Moment bounds for a linear trimer of face-sharing t₂g ions with 15 electrons

The cluster has nine orbitals and 15 electrons, with model parameters in eV:
- ions A, B and C: orbitals a, e and e′ at ε = 0, with a raised by 1; U = 5, J = 0.8
Each atom has Σ εᵢnᵢ + U Σ nᵢ↑nᵢ↓, plus Kanamori's (U − 5J/2)nᵢnⱼ − 2J Sᵢ·Sⱼ + J(c†ᵢ↑c†ᵢ↓cⱼ↓cⱼ↑ + h.c.) for each pair of its orbitals. The hopping −t Σσ (c†ᵢσ cⱼσ + h.c.) has t = 1.4 for A(a)–B(a) and B(a)–C(a); t = −0.35 for A(e)–B(e), A(e′)–B(e′), B(e)–C(e) and B(e′)–C(e′).

E(S) is this finite model's lowest energy with total spin S, measured from 105 eV, the rounded minimum without hopping. Do high-degree operators on single atoms or bilinears between atoms give the better lower bound?

Bounds are rounded outwards (lower ones down, upper ones up). Gaps and percentages come from the printed numbers, and those marked ≤ are rounded up.

Writing n(s) for n electrons with spin s, the interacting atoms have these lowest energies at and near their fillings:
- A, B and C: 4(0) at 21.6; 4(1) at 20.6; 5(1/2) at 35; 6(0) at 53

Without hopping, a lowest state has 5(1/2) on A, 5(1/2) on B and 5(1/2) on C, at 35 + 35 + 35. With it, numerical eigenvectors give E(1/2) ≤ −1.90301 and E(3/2) ≤ −0.32888. For certified lower bounds we minimize ⟨H⟩ over symmetric moments that make ⟨X†Y⟩ positive semidefinite for X and Y in one list for the whole cluster, in a state annihilated by Σnᵢ − 15, by the total Sᶻ − S and S⁺, and by operators that lead to an impossible sector. The list always has 1, c, c† and the bilinears within each atom.

One route adds the bilinears between atoms, which gives the D, Q and G conditions. The other makes each interacting atom's density matrix positive, and adds the spin-½ parts of its cubic operators c†cc and quintic ones c†c†ccc, with adjoints, in which just one orbital, a hopping one, appears an odd number of times. For example, with A's orbitals numbered in order, the commutator of c₁↑ with that atom's energy is c₁↑ + 5n₁↓c₁↑ + 2.6n₂↑c₁↑ + 3.4n₂↓c₁↑ − 0.8S⁻₂c₁↓ + 0.8c†₁↓c₂↓c₂↑ + 2.6n₃↑c₁↑ + 3.4n₃↓c₁↑ − 0.8S⁻₃c₁↓ + 0.8c†₁↓c₃↓c₃↑. Sets that were too large or didn't converge for S = 1/2 are left out.

constraints | moments for each S | seconds | E(1/2) ≥ | E(3/2) ≥ | gap/|E(1/2)|
atomic density matrices | 227, 227 | 1.2 | −3.960 | −1.475 | 108%
those + cubic | 529, 529 | 4.0 | −2.004 | −0.442 | 5.3%
those + cubic + quintic | 3567, 3567 | 524 | −1.9861 | −0.4286 | 4.4%
DQG | 391, 391 | 1.3 | −1.90305 | −0.3314 | ≤0.01%
DQG + atomic density matrices | 467, 467 | 4.7 | −1.90305 | −0.3314 | ≤0.01%

For the doublet, which hopping takes down to −1.90 eV, DQG ends within 0.04 meV, while the atomic route leaves 83.09 meV. The trial states put the quartet 1574.13 meV above the doublet, and the table proves at least 1571.61 meV. These are some uncertified optimal moments for S = 1/2, each rounded on its own, where a hop is Σσ (c†c + h.c.).

mean of | first row | with cubic | DQG | last row | trial state, symmetrized
electrons in A(a) | 1.000 | 1.047 | 1.002 | 1.002 | 1.002
electrons in A(e) | 2.000 | 1.976 | 1.999 | 1.999 | 1.999
electrons in B(a) | 1.000 | 1.088 | 1.004 | 1.004 | 1.004
electrons in B(e) | 2.000 | 1.956 | 1.998 | 1.998 | 1.998
spin squared on A | 0.750 | 0.676 | 0.647 | 0.647 | 0.647
spin squared on B | 0.750 | 0.623 | 0.575 | 0.575 | 0.575
hop A(a)–B(a) | 1.414 | 1.137 | 1.111 | 1.111 | 1.111
hop A(e)–B(e) | 0.000 | −0.064 | −0.001 | −0.001 | −0.001
spin product of A and B | −0.375 | −0.310 | −0.373 | −0.373 | −0.373

Scaling every hopping changes the comparison as follows, leaving out rows with a trial energy above −0.005 eV.

S | factor | E(S) ≤ | with cubic | gap | DQG | gap
1/2 | 0.25 | −0.14886 | −0.1564 | 5.1% | −0.14888 | ≤0.02%
1/2 | 0.5 | −0.56283 | −0.5951 | 5.7% | −0.56284 | ≤0.01%
1/2 | 2 | −5.38171 | −5.620 | 4.4% | −5.38203 | ≤0.01%
1/2 | 4 | −13.3273 | −13.733 | 3.0% | −13.3352 | 0.059%
3/2 | 2 | −2.5764 | −2.795 | 8.5% | −2.6027 | 1.0%
3/2 | 4 | −7.4812 | −7.988 | 6.8% | −7.4877 | 0.087%